17 strictly correlated electrons in a three-dimensional harmonic dot

In continuous three-dimensional space, 17 electrons have the angle-averaged density ρ of oscillator orbitals of unit length. By radial nodes and angular momentum, the occupations are 2 in (0, 0), 6 in (0, 1), 2 in (1, 0) and 7 in (0, 2). Pairs at distance d repel with w = 1/d. V is the least mean repulsion of any plan, a joint distribution of the 17 positions with density ρ.

Bounds on V are rounded outwards (lower ones down, upper ones up), and percentages come from the printed numbers unless stated otherwise. Each ⟨1/r⟩_k is rounded up.

A simple plan puts electron k in the k-th concentric shell of unit charge, in a random direction. By Newton's theorem it sees the inner ones as central charges, so V ≤ Σ(k − 1)⟨1/r⟩_k ≤ 1·1.26 + 2·1.03 + 3·0.896 + 4·0.812 + 5·0.750 + 6·0.700 + 7·0.659 + 8·0.624 + 9·0.592 + 10·0.563 + 11·0.535 + 12·0.508 + 13·0.481 + 14·0.452 + 15·0.418 + 16·0.364 ≤ 74.5.

Upper bounds. The mean number N(r) within r is 1, 2, … at r = 0.693, 0.901, 1.05, 1.18, 1.29, 1.38, 1.47, 1.56, 1.65, 1.74, 1.82, 1.92, 2.02, 2.14, 2.29, 2.52. Cut ρ into 1700 thin shells of equal weight, deal them into 100 equally likely configurations, optimize each one's angles and rotate it at random. Placing electrons at N(r) = t, 1 + t, 2 + t, … for 0 < t < 1 gives V ≤ 64.835, the zigzag t, 2 − t, 2 + t, 4 − t, 4 + t, … gives 64.770, and annealing the deal gives 64.754 (10 s).

Lower bounds. Suppose w ≥ g = u(r) + u(r′) + Σ_{l≤L} K_l(r, r′) P_l(cos θ) at all radii and mutual angles θ, where each kernel K_l is positive semidefinite. Summed over all pairs and self-pairs, its term is a sum of squared multipole moments, which average at least those of ρ (zero for l > 0). So V ≥ 16∫ρu + ½∬ρρK₀ − ½Σ∫ρK_l(r, r). A semidefinite program finds g in 20 radial splines, and interval arithmetic checks it everywhere, lowering it slightly where needed. Gaps to the best plan are relative to its repulsion:
L | unknowns | V ≥ | gap | time | g at r = r′ = 1.6
0 | 210 | 45.359 | 30% | 5 s | 0.312
1 | 420 | 59.823 | 7.6% | 9 s | 0.441 + 0.193 cos θ
2 | 630 | 62.964 | 2.8% | 11 s | 0.482 + 0.259 cos θ + 0.089 P₂
3 | 840 | 64.362 | 0.61% | 12 s | 0.511 + 0.316 cos θ + 0.156 P₂ + 0.059 P₃
4 | 1050 | 64.651 | 0.16% | 14 s | 0.524 + 0.339 cos θ + 0.189 P₂ + 0.086 P₃ + 0.025 P₄
6 | 1470 | 64.688 | 0.10% | 22 s | 0.530 + 0.352 cos θ + 0.207 P₂ + 0.102 P₃ + 0.039 P₄ + 0.009 P₅
8 | 1890 | 64.689 | 0.10% | 30 s | 0.530 + 0.353 cos θ + 0.207 P₂ + 0.103 P₃ + 0.039 P₄ + 0.009 P₅
Terms of g under 0.0005 in size are left out.

So 64.689 ≤ V ≤ 64.754. What follows is uncertified. In the best plan, multipole fluctuations account for 2% of the unrounded gap (l = 1), 10% (l = 2), 10% (l = 3), 3% (l = 4), 9% (l = 5) and 2% (l = 6). The rest is any other l, w − g on the plan's pairs, and discretization.

The bound's derivative approximates the Kantorovich potential v = δV/δρ; a trap −v would balance the repulsion. The last three columns are averages over the best plan, for an electron at r and for the count within r:
r | N(r) | ρ | v − v(2.9) | r² × outward force | distance to nearest neighbour | count's variance
0.39 | 0.21 | 0.78 | 5.48 | 0.17 | 1.2 | 0.2
0.57 | 0.59 | 0.69 | 5.25 | 0.49 | 1.2 | 0.2
0.96 | 2.36 | 0.55 | 4.50 | 2.10 | 1.3 | 1.0
1.2 | 4.20 | 0.50 | 3.91 | 3.71 | 1.3 | 0.7
1.4 | 6.18 | 0.44 | 3.38 | 5.29 | 1.3 | 0.8
1.5 | 7.29 | 0.40 | 3.11 | 6.11 | 1.4 | 0.8
1.7 | 9.60 | 0.32 | 2.57 | 7.68 | 1.4 | 0.9
1.8 | 10.73 | 0.27 | 2.31 | 8.44 | 1.4 | 0.9
2 | 12.78 | 0.18 | 1.80 | 9.77 | 1.4 | 0.6
2.2 | 14.40 | 0.11 | 1.33 | 10.87 | 1.5 | 0.7
2.7 | 16.49 | 0.021 | 0.336 | 12.87 | 1.8 | 0.4
2.9 | 16.77 | 0.0092 | 0 | 13.41 | 2.0 | 0.2

How closely the rounded series for g follow w at r = r′ = 1.6 (rounded and not yet lowered, they can slightly exceed it):
θ | w | L = 1 | L = 2 | L = 4 | L = 8
15° | 2.394 | 0.627 | 0.812 | 1.108 | 1.172
30° | 1.207 | 0.608 | 0.762 | 0.964 | 0.997
45° | 0.817 | 0.577 | 0.687 | 0.786 | 0.794
60° | 0.625 | 0.538 | 0.600 | 0.625 | 0.625
75° | 0.513 | 0.491 | 0.513 | 0.510 | 0.512
90° | 0.442 | 0.441 | 0.438 | 0.439 | 0.441
105° | 0.394 | 0.391 | 0.379 | 0.394 | 0.394
120° | 0.361 | 0.345 | 0.341 | 0.361 | 0.361
150° | 0.324 | 0.274 | 0.313 | 0.321 | 0.323
180° | 0.312 | 0.248 | 0.312 | 0.313 | 0.311

Each program's dual is a relaxed pair distribution. In any plan 17 + 2⟨Σ_{i<j} P_l(cos θ)⟩ is a mean square, but these distributions need to keep it nonnegative only for l ≤ L:
l | L = 1 | L = 2 | L = 4 | L = 8 | plan
1 | 0.3 | 0.03 | 0.1 | 0.1 | 0.1
2 | −115 | 1.5 | 0.3 | 0.2 | 0.1
3 | 41 | −110 | 4 | 4 | 5
4 | 110 | 113 | 2.2 | 3.0 | 2.2
5 | −11 | 8 | −26 | 0.7 | 1.3
6 | −53 | 84 | 92 | 50 | 55